A wire network of seven cells at flux 1/8 per square

· 1 · ·
2 3 4 5
6 7 · ·

Equal digits mark the unit squares of one cell, and thin wires follow the cells' outlines. With f = 1/8 flux quanta per square, bound the lowest eigenvalue λ of (−i d/ds − a)², where a is the vector potential along a wire and junctions are Kirchhoff. In a superconductor, λ sets the Little–Parks shift of Tc.

Bounds are rounded outwards (lower ones down, upper ones up). Percentages come from the printed bounds.

From the picture's lower left corner, the junctions are at A(1, 2), B(2, 2), C(3, 2), D(0, 1), E(1, 1), F(2, 1), G(3, 1), H(1, 0). A ring of length P whose flux is δ from an integer costs at least (2πδ/P)². Share out each wire's kinetic energy among rings:

cells enclosed | wires | P | flux | level | share | share×level ≥
5 | CG CG′ | 4 | 1/8 | π²/256 | 1/2 | 0.0192
2, 3, 6 | AB AD BF DH EF EH | 8 | 3/8 | 9π²/1024 | 1/2 | 0.0433
1, 3, 4, 5 | AB′ AE BC CG′ EF FG | 10 | 1/2 | π²/100 | 1/2 | 0.0493
1, 3, 6, 7 | AB′ AE BF DE DH FH | 10 | 1/2 | π²/100 | 1/2 | 0.0493
2, 3, 4, 7 | AB AD BC CG DE EH FG FH | 10 | 1/2 | π²/100 | 1/2 | 0.0493

No wire's shares may exceed 1 in all, and each wire collects share×level from every ring through it. The phase θ is for later.

wire | cells beside it | ℓ | θ = 2πf∫x dy | share used | cost per probability
AB | 1, 3 | 1 | 0 | 1 | 0.0433 + 0.0493 = 0.0926
AB′ | 1 | 3 | −π/4 | 1 | 0.0493 + 0.0493 = 0.0986
AD | 2 | 2 | 0 | 1 | 0.0433 + 0.0493 = 0.0926
AE | 2, 3 | 1 | −π/4 | 1 | 0.0493 + 0.0493 = 0.0986
BC | 4 | 1 | 0 | 1 | 0.0493 + 0.0493 = 0.0986
BF | 3, 4 | 1 | −π/2 | 1 | 0.0433 + 0.0493 = 0.0926
CG | 4, 5 | 1 | −3π/4 | 1 | 0.0192 + 0.0493 = 0.0685
CG′ | 5 | 3 | −π | 1 | 0.0192 + 0.0493 = 0.0685
DE | 2, 6 | 1 | 0 | 1 | 0.0493 + 0.0493 = 0.0986
DH | 6 | 2 | 0 | 1 | 0.0433 + 0.0493 = 0.0926
EF | 3, 7 | 1 | 0 | 1 | 0.0433 + 0.0493 = 0.0926
EH | 6, 7 | 1 | −π/4 | 1 | 0.0433 + 0.0493 = 0.0926
FG | 4 | 1 | 0 | 1 | 0.0493 + 0.0493 = 0.0986
FH | 7 | 2 | −π/2 | 1 | 0.0493 + 0.0493 = 0.0986

The cheapest wire bounds the whole, so λ ≥ 0.0685, set by CG and CG′. From above, London's trial state has constant modulus. If its phase winds (0, 0, 0, 0, 0, 0, 0) times around the cells, its loop currents 2πj obey Kirchhoff's equations, with lengths as resistances and winding − flux as the source:

4j₁ − j₃ = −1/8
4j₂ − j₃ − j₆ = −1/8
−j₁ − j₂ + 4j₃ − j₄ − j₇ = −1/8
−j₃ + 4j₄ − j₅ = −1/8
−j₄ + 4j₅ = −1/8
−j₂ + 4j₆ − j₇ = −1/8
−j₃ − j₆ + 4j₇ = −1/8

Thus j ≈ (−0.05591, −0.07282, −0.09863, −0.06797, −0.04824, −0.06766, −0.07282), and Σj×(right side) ≈ 0.06051. Times 4π², over the total length 21, this gives λ ≤ 0.1138. The windings (0, 0, 1, 0, 0, 0, 0) give the next-lowest value, 0.3886.

Solving on each wire gives an exact count. The levels below k² number Σ⌊kℓ/π⌋ plus the negative pivots of the Hermitian matrix with diagonal Σ cot kℓ and off-diagonals −Σexp(iθ)/sin kℓ.

Here every kℓ is below π, so only the pivots count.

k | pivots, A to H | count
0.3333 | 7.69, 7.24, 5.13, 4.97, 7.11, 6.41, 1.10, 0.0026 | 0
0.3334 | 7.69, 7.24, 5.13, 4.97, 7.11, 6.41, 1.09, −0.0026 | 1

The count gives 0.111088 ≤ λ ≤ 0.111156. The rings reach 62% of that upper bound, and London's exceeds it by 2.4%.

The three methods at this and other fields:

flux f | rings' bound, best shares | λ | London's bound | windings
1/20 | 0.0125 | 0.0181 to 0.0182 | 0.0182 | (0, 0, 0, 0, 0, 0, 0)
1/10 | 0.0495 | 0.0718 to 0.0719 | 0.0728 | (0, 0, 0, 0, 0, 0, 0)
1/8 | 0.0686 | 0.111088 to 0.111156 | 0.114 | (0, 0, 0, 0, 0, 0, 0)
1/5 | 0.113 | 0.236 to 0.237 | 0.292 | (0, 0, 0, 0, 0, 0, 0)
3/10 | 0.179 | 0.358 to 0.359 | 0.411 | (0, 0, 1, 0, 0, 0, 0)
2/5 | 0.228 | 0.458 to 0.459 | 0.545 | (0, 0, 1, 0, 0, 1, 0)
1/2 | 0.363 | 0.457 to 0.458 | 0.577 | (0, 0, 1, 0, 1, 1, 0)